Slowest relaxation of a stirred mixture of 3 species

N particles react by
A + B ⇌ B + C, k = 3 forward, 3 back
A + C ⇌ 2B, k = 2 forward, 2 back
at rates k·nn′/N, or k·n(n − 1)/N for like reactants. Bound the master equation's least nonzero decay rate Δ, over all compositions, as N → ∞.

All bounds are rounded outwards (lower ones down, upper ones up). The percentage width comes from the printed bounds.

Write dp/dt = −Hp/N. Detailed balance holds at A:B:C = 1:1:1, so H is similar to a sum of positive terms hᵢⱼ, one for each pair of particles. Two particles: H = [[3,−3], [−3,3]] on AB,BC; H = [[2,−4], [−2,4]] on AC,BB; and H = 0 on any other pair. So a pair term has norm 6.

Upper bounds. The fractions obey a′ = −3ab − 2ac + 2b² + 3bc, b′ = 4ac − 4b², c′ = 3ab − 2ac + 2b² − 3bc. Near an equilibrium, linear observables are eigenfunctions up to an error of order 1/√N, so each nonzero eigenvalue x of the linearized dynamics is at least Δ. Among the species present, its matrix is minus the Jacobian. For absent species it is instead minus the rate matrix of one such particle in that background, which counts as lost when a reaction leaves two of them. For example, by composition A:B:C,
1:0:0 has [[0,0,0], [0,3,0], [0,0,2]], x(x − 2)(x − 3) = 0, so Δ ≤ 2.
0:0:1 has [[2,0,0], [0,3,0], [0,0,0]], x(x − 2)(x − 3) = 0, so Δ ≤ 2.
1:1:1 has [[5,−4,−1], [−4,8,−4], [−1,−4,5]]/3, x(x − 2)(x − 4) = 0, so Δ ≤ 2.

Lower bounds. H² sums products of pair terms that coincide (≥ 0), share one particle (T) or are disjoint (R ≥ 0). If T + tR ≥ κH for n particles and some fixed t, averaging over the n-subsets of N particles gives T + tR(n − 3)/(N − 3) ≥ κH(N − 2)/(n − 2). For large N the left side is at most H², so Δ ≥ κ/(n − 2). For n = 3, κ is the least generalized eigenvalue away from the zero mode. On the classes of connected states on which H acts:
AAB,ABC,BBB,BCC: H = [[6,−3,0,0], [−6,8,−12,−6], [0,−2,12,0], [0,−3,0,6]], T = [[18,−24,36,18], [−48,76,−168,−48], [12,−28,96,12], [18,−24,36,18]], κ(κ² − 14κ + 36) = 0, κ = 0
AAC,ABB,ACC,BBC: H = [[4,−4,0,0], [−4,10,0,−6], [0,0,4,−4], [0,−6,−4,10]], T = [[8,−32,0,24], [−32,92,24,−84], [0,24,8,−32], [24,−84,−32,92]], (κ − 2)(κ² − 8κ − 36) = 0, κ = 4 − 2√13
That proves nothing.
For n = 4, t = 1, κ is the least generalized eigenvalue away from the zero mode. On the classes of connected states on which H acts:
AAAB,AABC,ABBB,ABCC,BBBC,BCCC: H = [[9,−3,0,0,0,0], [−9,13,−12,−6,0,0], [0,−4,21,0,−9,0], [0,−6,0,13,−12,−9], [0,0,−9,−4,21,0], [0,0,0,−3,0,9]], T + R = [[54,−48,36,18,0,0], [−144,202,−336,−120,180,54], [36,−112,444,60,−324,0], [54,−120,180,202,−336,−144], [0,60,−324,−112,444,36], [0,18,0,−48,36,54]], (κ − 4)(κ − 12)²(κ² − 28κ + 12) = 0, κ = 14 − 2√46
AAAC,AABB,AACC,ABBC,ACCC,BBBB,BBCC: H = [[6,−4,0,0,0,0,0], [−6,16,0,−6,0,0,0], [0,0,8,−4,0,0,0], [0,−12,−8,18,0,−24,−12], [0,0,0,0,6,0,−4], [0,0,0,−2,0,24,0], [0,0,0,−6,−6,0,16]], T + R = [[24,−64,0,24,0,0,0], [−96,256,48,−168,0,144,72], [0,48,48,−80,0,96,48], [72,−336,−160,440,72,−864,−336], [0,0,0,24,24,0,−64], [0,24,16,−72,0,480,24], [0,72,48,−168,−96,144,256]], (κ + 2)(κ − 12)(κ⁴ − 48κ³ + 636κ² − 1888κ − 960) = 0, κ = −2
That proves nothing.

Lower bounds on Δ as n grows. Knabe's version uses only the n-particle gap ε and the pair term's norm, and the other columns are κ/(n − 2):
n | largest matrix | gap ε of H ≥ | Knabe (ε − 6)/(n − 2) | t = 0 | t = 1 | t = 100 | seconds
3 | 4 | 2.788 | none | fails (≈ −3.2) | fails (≈ −3.2) | fails (≈ −3.2) | 0.01
4 | 7 | 4 | none | fails (≈ −1.5) | fails (≈ −1.0) | fails (≈ −1.0) | 0.01
5 | 10 | 5.335 | none | fails (≈ −0.56) | fails (≈ −0.22) | 0.206 | 0.01
7 | 18 | 8.452 | 0.4904 | 0.0855 | 0.4904 | 1.36 | 0.03
10 | 34 | 14.19 | 1.02 | 0.373 | 1.02 | 1.86 | 0.03
15 | 70 | 25.11 | 1.47 | 0.536 | 1.47 | 1.984 | 0.05
25 | 180 | 45.8 | 1.73 | 0.609 | 1.73 | 1.9957 | 0.2

So 1.9957 ≤ Δ ≤ 2, a width of 0.22% of the upper bound. A worst state (uncertified) at n = 25, t = 100 has mean composition 34:32:34%, against 33:33:33% (100% in all before rounding) for the nearest tied best equilibrium above.